An exciton in a dielectric quantum well

Both carriers lie in the midplane of a slab of width L = 2, with 4 times its surroundings' permittivity, so v = 1/r + 2Σ 0.6ⁿ/√(r² + 4n²) over n ≥ 1. In excitonic units the relative motion in the continuum plane has H = −½∇² + V, with V = −v. Enclose E, the second level with angular momentum m = 0.

Bounds are rounded outwards (lower ones down, upper ones up), and coefficients so as to lower each tangent and raise the parabola. Gaps and percentages come from the printed numbers.

Near 0, v ≈ 1/r + 0.9163, and far out v ≈ 4/r − 60/r³. Since V ≥ −4/r, the Coulomb level with one node, n = 3/2, gives E ≥ −4²/(2·1.5²) = −32/9. V is convex in 1/r, so it lies above its tangent at r = 1.6, −0.557 − 1.34/r. Hence E ≥ −0.557 − 1.34²/(2·1.5²) ≥ −0.957. V is concave in r², so it lies below the parabola −1.025 + 0.01634r² that touches at r = 4.1. Its frequency is ω = √0.03268, so E ≤ −1.025 + 3ω ≤ −0.482.

Some values, each from the unrounded v:
r | r·v | V | tangent | parabola
0.08 | 1.07 | −13.4 | −17.3 | −1.02
0.3 | 1.27 | −4.24 | −5.02 | −1.02
0.6 | 1.53 | −2.56 | −2.79 | −1.02
1 | 1.85 | −1.85 | −1.90 | −1.01
2 | 2.43 | −1.22 | −1.23 | −0.960
3 | 2.81 | −0.936 | −1.00 | −0.878
4 | 3.06 | −0.765 | −0.892 | −0.764
6 | 3.37 | −0.561 | −0.780 | −0.437
10 | 3.66 | −0.366 | −0.691 | 0.609

Temple's E ≥ ⟨H⟩ − variance/(ρ − ⟨H⟩) needs a floor ρ under all but two levels of m = 0. The tangent at r = 3.2, with n = 5/2, gives −0.279 − 1.973²/(2·2.5²) ≥ −0.591. That is used as ρ.

Lehmann's and Ritz's bounds from (1 + (α − 2)r)exp(−αr), with a geometric sequence of α chosen afresh in each row. The moments (uncertified) are Ritz's, and the variance is that of the mixture with the highest Temple bound. Gaps are relative to the binding at the best upper bound.
functions | first α | ratio | ⟨r⟩ | ⟨v⟩ | variance | lower | upper | gap/binding | seconds, given the α
2 | 1 | 1.2 | 2.72 | 1.26 | 9.4e-4 | −0.8493 | −0.8455 | 0.0045 | 0.3
3 | 1.2 | 1.2 | 2.57 | 1.30 | 2.3e-4 | −0.84760 | −0.84688 | 8.5e-4 | 0.04
4 | 0.9 | 1.2 | 2.60 | 1.30 | 2.0e-5 | −0.847111 | −0.847050 | 7.2e-5 | 0.05
6 | 0.9 | 1.2 | 2.60 | 1.30 | 8.1e-8 | −0.84706692 | −0.84706661 | 3.7e-7 | 0.06

So −0.84706692 ≤ E ≤ −0.84706661. Half of the variance comes from r < 2.5 with two functions, and from r < 8.2 with 6. Relative to the binding energy, the earlier lower bounds fall short of the best upper one by 320% (Coulomb) and 13% (tangent).

Some low levels:
m, level | tangent | parabola | lower | upper
0, 1 | −2.915 | −1.351 | −2.89068 | −2.89067
1, 1 | −0.957 | −0.736 | −0.90027 | −0.90026
0, 2 | −0.957 | −0.482 | −0.84707 | −0.84706
2, 1 | −0.591 | −0.482 | −0.56090 | −0.56089
1, 2 | −0.591 | −0.339 | −0.50471 | −0.50470
0, 3 | −0.591 | −0.248 | −0.47633 | −0.47632
So 2p lies at least 0.0531 below 2s, with which 1/r makes it degenerate. The first two s levels' upper bounds give binding energies in the ratio 3.4, against 9 for 1/r.